The magnetization curve of a spin-½ Heisenberg strip with two sites, one triangle and one square per cell

Each cell n ∈ ℤ has spins aₙ and bₙ of length ½ (ħ = 1), and

H = H₀ − h Sᶻ_total, with H₀ = Σₙ [aₙ·bₙ + bₙ·aₙ₊₁ + aₙ·aₙ₊₁ + 0.5 bₙ·bₙ₊₂].

Bound M, the ground state's Sᶻ per cell, for h ≥ 0.

Bounds on energies, M and h are rounded outwards (lower ones down, upper ones up). Widths come from the printed bounds.

Let e(h) be the ground-state energy per cell. At h = 2, the translates of

K = 0.7 a₁·b₁ + 0.2 a₂·b₂ + 0.1 a₃·b₃ + 0.85 b₁·a₂ + 0.15 b₂·a₃ + 0.65 a₁·a₂ + 0.35 a₂·a₃ + 0.5 b₁·b₃ − 0.65 aᶻ₁ − 1.1 aᶻ₂ − 0.25 aᶻ₃ − 1.5 bᶻ₁ − 0.15 bᶻ₂ − 0.35 bᶻ₃

add up to H. The lowest sectors of K begin at −1.189 for total Sᶻ = −1 (15 states), −1.449 for 0 (20), −1.512 for 1 (15) and −1.498 for 2 (6). So e(2) ≥ −1.512.

Below, L ≤ e comes in the same way from clusters of up to nine spins, with the best added operator that cancels between translates. These are separate certificates, which are not printed, and L(2) = −1.444 improves on the bound from K. A matrix-product state with ⟨H₀⟩ ≤ ε and magnetization m (both rounded safely) gives e ≤ U = ε − hm, rounded up. Reversing all spins shows that M ≥ 0 for h > 0. A ground state at h is a trial state at h′, so (h′ − h)M ≤ U(h) − L(h′), and the best h′ on each side gives the last column. A cluster certificate proves M = 1 for h > 3.001.

h | ε | m | U | L | proved M
0 | −0.809 | 0 | −0.809 | −0.862 | within ±0.17
0.25 | −0.7955 | 0.0878 | −0.8174 | −0.869 | 0 to 0.25
0.5 | −0.7342 | 0.2342 | −0.8513 | −0.891 | 0 to 0.33
0.75 | −0.7263 | 0.25 | −0.9138 | −0.939 | 0.09 to 0.37
1 | −0.6843 | 0.3021 | −0.9864 | −1.013 | 0.19 to 0.41
1.25 | −0.6509 | 0.3333 | −1.0675 | −1.096 | 0.25 to 0.49
1.5 | −0.4249 | 0.5 | −1.1749 | −1.189 | 0.32 to 0.54
1.75 | −0.4249 | 0.5 | −1.2999 | −1.3093 | 0.44 to 0.58
2 | −0.3062 | 0.5622 | −1.4306 | −1.444 | 0.48 to 0.65
2.25 | −0.1966 | 0.6139 | −1.5778 | −1.594 | 0.53 to 0.70
2.5 | −0.0647 | 0.6693 | −1.7379 | −1.751 | 0.58 to 0.76
2.75 | 0.1714 | 0.7587 | −1.915 | −1.926 | 0.65 to 0.85
3 | 0.87501 | 1 | −2.12499 | −2.12501 | 0.79 to 1
3.25 | 0.875 | 1 | −2.375 | −2.375 | 1

The trial states stay at m ≈ 1/2 (1/2 of saturation) from h = 1.5 to 1.75, but with U − L up to 0.0141 there, M is held only loosely. The trial state at h = 1.5 has, averaged over n, ⟨aᶻₙ⟩ = 0.113, ⟨bᶻₙ⟩ = 0.387, ⟨aₙ·bₙ⟩ = −0.106, ⟨bₙ·aₙ₊₁⟩ = −0.106, ⟨aₙ·aₙ₊₁⟩ = −0.266 and ⟨bₙ·bₙ₊₂⟩ = 0.107.

At h = 1.75, the rows 1.5 and 2 give (−1.189 + 1.2999)/0.25 ≤ M ≤ (−1.2999 + 1.444)/0.25. That interval depends on the cluster (a run of sites in the order a₁, b₁, a₂, …) as follows. The row a₁…b₃ beats the −1.512 of K on the same cluster, because K has only simple weights and no other added operator.

best of up to three clusters of each length, by the sum of both L | L(1.5) | L(2) | M(1.75) | width, as a part of saturation | time
b₁…b₃ | −1.376 | −1.62501 | 0 to 1 | 100% | 0.07 s
a₁…b₃ | −1.245 | −1.485 | 0.21 to 0.75 | 54% | 0.1 s
a₁…a₄ | −1.213 | −1.461 | 0.34 to 0.65 | 31% | 0.2 s
a₁…b₄ | −1.2 | −1.447 | 0.39 to 0.59 | 20% | 0.4 s
first table (up to 9 spins) | −1.189 | −1.444 | 0.44 to 0.58 | 14% | 4 s

The rounded table can't prove an exactly flat plateau, but it limits how wide one can be. A state of magnetization M has ⟨H₀⟩ ≥ L + hM for every row of the first table. To be a ground state it must lie at or below every trial energy, which is possible only between the fields listed here for chosen values of M.

M | ⟨H₀⟩ ≥ | lowest h | highest h
0 | −0.862 | 0 | (−0.7263 + 0.862)/0.25 ≤ 0.55
1/2 | −0.4343 | (−0.4343 + 0.6509)/(0.5 − 0.3333) ≥ 1.29 | (−0.3062 + 0.4343)/(0.5622 − 0.5) ≤ 2.06